Completing the square for a sum of exponentials

(a) A particle in three dimensions has H = −∇² + V with V = −20e^(−r) − 6e^(−2r) (ħ²/2m = 1). E₀ is its lowest energy. Bound E₀ from below by factorizing H, and from above by a trial state.
(b) As in (a), with V = −60e^(−r) − 6e^(−2r).

Bounds are rounded outwards (lower ones down, upper ones up). Gaps, and the percentages by which bounds miss, come from the rounded numbers as printed.

(a) The ground state has no node, so work among s states. On u = rψ, with u(0) = 0, H acts as −u″ + Vu. Put z = 1 − e^(−r) ∈ (0, 1), so that z′ = 1 − z and V = −26 + 32z − 6z².

For real W(r), integrating ‖u′ + Wu‖² by parts gives H = A†A + U, with A = d/dr + W and U = V + W′ − W² (it is enough to treat u that vanish near r = 0). As A†A ≥ 0, E₀ ≥ inf U, and a number lies under U if the difference can be written with no negative term.

With W = a/z, U = −(a² + a)/z² + a/z − 26 + 32z − 6z², and inf U is largest near a = −0.382. For W = −1/(2z),
  W′ = 1/(2z²) − 1/(2z) and W² = 1/(4z²)
  U = 1/(4z²) − 1/(2z) − 26 + 32z − 6z²
  z²(U + 33/2) = 1/4 − z/2 − 19z²/2 + 32z³ − 6z⁴ = (z − 1/4)²[z(29 − 6z) + 7/8] + (9/2)(z − 5/24)² ≥ 0
so E₀ ≥ −33/2 = −16.5.

With W = a/z + bz, U = −(a² + a)/z² + a/z − 2ab + b − 26 + (32 − b)z − (b² + 6)z², and inf U is largest near a = −0.669 and b = 3.88. For W = 23z/6 − 2/(3z),
  W′ = 2/(3z²) − 2/(3z) + 23/6 − 23z/6 and W² = 4/(9z²) − 46/9 + 529z²/36
  U = 2/(9z²) − 2/(3z) − 307/18 + 169z/6 − 745z²/36
  z²(U + 1501/144) = 2/9 − 2z/3 − 955z²/144 + 169z³/6 − 745z⁴/36 = (z − 1/4)²[(1 − z)(23/8 + 745z/36) + 389/576] + (1/48)(z − 1/8)² ≥ 0
so E₀ ≥ −1501/144 > −10.424.

Upper bound. The mean energy of any trial state is at least E₀. The state u = z e^(−ar) has ⟨zⁿ⁺¹⟩/⟨zⁿ⟩ = (n + 3)/(2a + n + 3), and kinetic energy a(a + 1). So ⟨H⟩ = a(a + 1) − 26 + 96/(2a + 3) − 36/((a + 2)(2a + 3)), which has a minimum near a = 1.56, and a = 3/2 gives E₀ ≤ 15/4 − 26 + 16 − 12/7 = −223/28 < −7.964.

A more flexible state does better. Take u = (1 + 5z)φ with φ = z e^(−5r/2), so that u′/φ = 1/z + 13/2 − 45z/2. Averaging over the normalized φ², ⟨zⁿ⁺¹⟩/⟨zⁿ⟩ = (n + 3)/(n + 8), so ⟨1/z²⟩ = 21, ⟨1/z⟩ = 7/2, ⟨z⟩ = 3/8, ⟨z²⟩ = 1/6, ⟨z³⟩ = 1/12 and ⟨z⁴⟩ = 1/22. Then
  norm = ⟨1 + 10z + 25z²⟩ = 1 + 15/4 + 25/6 = 107/12
  kinetic = ⟨1/z² + 13/z − 11/4 − 585z/2 + 2025z²/4⟩ = 21 + 91/2 − 11/4 − 1755/16 + 675/8 = 615/16
  potential = ⟨−26 − 228z − 336z² + 740z³ − 150z⁴⟩ = −26 − 171/2 − 56 + 185/3 − 75/11 = −7435/66
and E₀ ≤ (615/16 − 7435/66)/(107/12) = −39185/4708 < −8.323.

So −10.424 ≤ E₀ ≤ −8.323, a gap of 25% of the binding energy. Numerically (uncertified) E₀ ≈ −8.3466. On the same scale the lower bounds −16.500 and −10.424 miss it by 98% and 25%, and the upper bounds −7.964 and −8.323 by 4.6% and 0.28%. In the numerical state, and for the last W, ⟨A†A⟩ makes up 13% of E₀ + 1501/144 and ⟨U + 1501/144⟩ the other 87%.

(b) Put z = 1 − e^(−r) ∈ (0, 1), so that z′ = 1 − z and V = −66 + 72z − 6z².

With W = a/z, U = −(a² + a)/z² + a/z − 66 + 72z − 6z², and inf U is largest near a = −0.410. For W = −1/(2z),
  W′ = 1/(2z²) − 1/(2z) and W² = 1/(4z²)
  U = 1/(4z²) − 1/(2z) − 66 + 72z − 6z²
  z²(U + 97/2) = 1/4 − z/2 − 35z²/2 + 72z³ − 6z⁴ = z(z − 1/6)²(70 − 6z) + 6(z − 11/54)² + 1/972 ≥ 0
so E₀ ≥ −97/2 = −48.5.

With W = a/z + bz, U = −(a² + a)/z² + a/z − 2ab + b − 66 + (72 − b)z − (b² + 6)z², and inf U is largest near a = −0.677 and b = 6.76. For W = 27z/4 − 3/(4z),
  W′ = 3/(4z²) − 3/(4z) + 27/4 − 27z/4 and W² = 9/(16z²) − 81/8 + 729z²/16
  U = 3/(16z²) − 3/(4z) − 393/8 + 261z/4 − 825z²/16
  z²(U + 38) = 3/16 − 3z/4 − 89z²/8 + 261z³/4 − 825z⁴/16 = (z − 1/6)²[(1 − z)(7/2 + 825z/16) + 181/64] + 3/256 + 7z/288 ≥ 0
so E₀ ≥ −38.

Upper bound. The state u = z e^(−ar) has ⟨zⁿ⁺¹⟩/⟨zⁿ⟩ = (n + 3)/(2a + n + 3), and kinetic energy a(a + 1). So ⟨H⟩ = a(a + 1) − 66 + 216/(2a + 3) − 36/((a + 2)(2a + 3)), which has a minimum near a = 2.56, and a = 3 gives E₀ ≤ 12 − 66 + 24 − 4/5 = −154/5 = −30.8.

A more flexible state does better. Take u = (1 + 7z)φ with φ = z e^(−4r), so that u′/φ = 1/z + 9 − 42z. Averaging over the normalized φ², ⟨zⁿ⁺¹⟩/⟨zⁿ⟩ = (n + 3)/(n + 11), so ⟨1/z²⟩ = 45, ⟨1/z⟩ = 5, ⟨z⟩ = 3/11, ⟨z²⟩ = 1/11, ⟨z³⟩ = 5/143 and ⟨z⁴⟩ = 15/1001. Then
  norm = ⟨1 + 14z + 49z²⟩ = 1 + 42/11 + 49/11 = 102/11
  kinetic = ⟨1/z² + 18/z − 3 − 756z + 1764z²⟩ = 45 + 90 − 3 − 2268/11 + 1764/11 = 948/11
  potential = ⟨−66 − 852z − 2232z² + 3444z³ − 294z⁴⟩ = −66 − 2556/11 − 2232/11 + 17220/143 − 630/143 = −55092/143
and E₀ ≤ (948/11 − 55092/143)/(102/11) = −7128/221 < −32.25.

So −38.00 ≤ E₀ ≤ −32.25, a gap of 18% of the binding energy. Numerically (uncertified) E₀ ≈ −32.328. On the same scale the lower bounds −48.50 and −38.00 miss it by 50% and 18%, and the upper bounds −30.80 and −32.25 by 4.7% and 0.24%. In the numerical state, and for the last W, ⟨A†A⟩ makes up 7% of E₀ + 38 and ⟨U + 38⟩ the other 93%.